A one-dimensional cluster A₃B₂ with contact forces

The real line holds three bosons A of mass 2 and two bosons B of mass 5. H = Σpᵢ²/2mᵢ + Σgᵢⱼδ(xᵢ − xⱼ) over ten pairs (ħ = 1), where g(AA) = −3, g(AB) = −4 and g(BB) = −1. Is A₃B₂ stable, and where is the bottom E of its spectrum?

Decimal bounds, including those on the margin of stability, are rounded outwards (lower ones down, upper ones up). Percentages come from the printed bounds.

A pair of reduced mass μ has the cusp exp(−κ|x|), with κ = −μg: κ(AA) = 3 × 1 = 3, κ(AB) = 4 × 10/7 = 40/7 and κ(BB) = 1 × 5/2 = 5/2. So A₂ is bound at −½ × 3 × 3 = −9/2, AB is bound at −½ × 40/7 × 4 = −80/7 and B₂ is bound at −½ × 5/2 × 1 = −5/4.

Hall–Post: the internal kinetic energy is the sum of the pairs' relative ones with weights (mᵢ + mⱼ)/16, and each weight divides that pair's energy. That gives E ≥ −3 × (9/2)/(1/4) − 6 × (80/7)/(7/16) − (5/4)/(5/8) = −10424/49 ≥ −212.7347.

Barta: E is at least the least Hψ/ψ of any positive ψ. The product ψ of the ten cusps cancels every δ, and decays in each gap at the rate a = Σκ of the pairs spanning it. With vᵢ = −∂ᵢ ln ψ/mᵢ, the six orderings up to reflection have
ordering | a | v | Hψ/ψ = −Σ½mv² | probability, rounded to sum to 1
AAABB | 122/7, 202/7, 240/7, 275/14 | −61/7, −40/7, −19/7, 41/14, 55/14 | −3721/49 − 1600/49 − 361/49 − 8405/392 − 15125/392 = −34493/196 | 0.1457
AABAB | 122/7, 202/7, 359/14, 275/14 | −61/7, −40/7, 9/14, 3, 55/14 | −3721/49 − 1600/49 − 405/392 − 9 − 15125/392 = −30813/196 | 0.1948
AABBA | 122/7, 202/7, 359/14, 122/7 | −61/7, −40/7, 9/14, 23/14, 61/7 | −3721/49 − 1600/49 − 405/392 − 2645/392 − 3721/49 = −37693/196 | 0.2195
ABAAB | 122/7, 359/14, 359/14, 275/14 | −61/7, −23/14, 0, 3, 55/14 | −3721/49 − 2645/392 − 9 − 15125/392 = −25533/196 | 0.2192
ABABA | 122/7, 359/14, 359/14, 122/7 | −61/7, −23/14, 0, 23/14, 61/7 | −3721/49 − 2645/392 − 2645/392 − 3721/49 = −32413/196 | 0.1235
BAAAB | 275/14, 359/14, 359/14, 275/14 | −55/14, −3, 0, 3, 55/14 | −15125/392 − 9 − 9 − 15125/392 = −18653/196 | 0.0973
The least value, in AABBA, proves E ≥ −37693/196 ≥ −192.3113. The probabilities go as 1/Πa, halved for ABABA and BAAAB with no separate mirror image, and averaging with their unrounded values gives E ≤ −156.7206.

The v need not be a gradient. Squaring ∂ᵢ + mᵢvᵢ proves E ≥ −max Σ½mv² whenever the separation speeds of two neighbours, before and after their exchange, add up to at least −2g: 6 for AA, 8 for AB and 2 for BB. The optimum rounds to this, with v reversed and negated in mirror images.
ordering | v | Σ½mv²
AAABB | −8.42, −5.42, −2.42, 2.75, 3.75 | 160.1917
AABAB | −8.45, −5.45, −0.08, 2.75, 4.54 | 160.2125
AABBA | −8.12, −5.12, 0.59, 1.59, 7.8 | 160.1793
ABAAB | −8.41, −2.74, −0.11, 2.89, 4.99 | 160.11155
ABABA | −8.19, −2.29, 0, 2.29, 8.19 | 160.3727
BAAAB | −5.33, −3, 0, 3, 5.33 | 160.0445
In AABBA, for instance, AA has 2 × 3 = 6, AB has 5.71 + 2.29 = 8 with ABABA, BB has 2 × 1 = 2 and BA has 6.21 + 1.79 = 8 with AABAB. Hence E ≥ −160.3727.

For an upper bound, let the rate in a gap depend freely on the two groups that it separates: a = 16.6 for A–A₂B₂, 22.1 for B–A₃B, 27.8 for A₂–AB₂, 27.5 for AB–A₂B and 33.6 for B₂–A₃.
ordering | probability | v | Σ½mv² | contacts Σga
AAABB | 0.1570 | −8.3, −5.6, −2.9, 2.3, 4.42 | 170.7 | −49.8 − 83.4 − 134.4 − 22.1 = −289.7
AABAB | 0.1918 | −8.3, −5.6, 0.06, 2.7, 4.42 | 156.4 | −49.8 − 111.2 − 110 − 88.4 = −359.4
AABBA | 0.2554 | −8.3, −5.6, 0.06, 2.18, 8.3 | 181.0 | −49.8 − 111.2 − 27.5 − 66.4 = −254.9
ABAAB | 0.1939 | −8.3, −2.18, 0, 2.7, 4.42 | 136.9 | −66.4 − 110 − 82.5 − 88.4 = −347.3
ABABA | 0.1291 | −8.3, −2.18, 0, 2.18, 8.3 | 161.5 | −66.4 − 110 − 110 − 66.4 = −352.8
BAAAB | 0.0728 | −4.42, −2.7, 0, 2.7, 4.42 | 112.3 | −88.4 − 82.5 − 82.5 − 88.4 = −341.8
The unrounded entries give E ≤ −158.6856, and sums of 3, 8 and 24 such functions, with identical particles told apart and then symmetrized, give −158.8374, −159.2276 and −159.2809 (4.2 s).

Against E ≤ −159.2809, relative gaps are 34% for Hall–Post, 21% for Barta and 0.57% for the unrounded v, whose bound is −160.1942 (10 ms). Uncertified, the optimum's multipliers (and the trial state) give probability 0.279 (0.261) to AABBA, 0.192 (0.194) to AABAB and 0.175 (0.188) to ABAAB, the trial state's three likeliest orderings, while ⟨δ⟩ is 8.05 (7.97) for AA, 9.93 (9.86) for AB and 9.69 (10.15) for BB.

The same bound on the fragments gives thresholds of at least −82.8656 for A + A₂B₂, at least −76.8094 for B + A₃B, at least −46.9624 for AB + A₂B, at least −35.7500 for A₂ + AB₂ and −77/4 for B₂ + A₃. So A₃B₂ is stable, by at least 76.4153, or about 48% of |E|.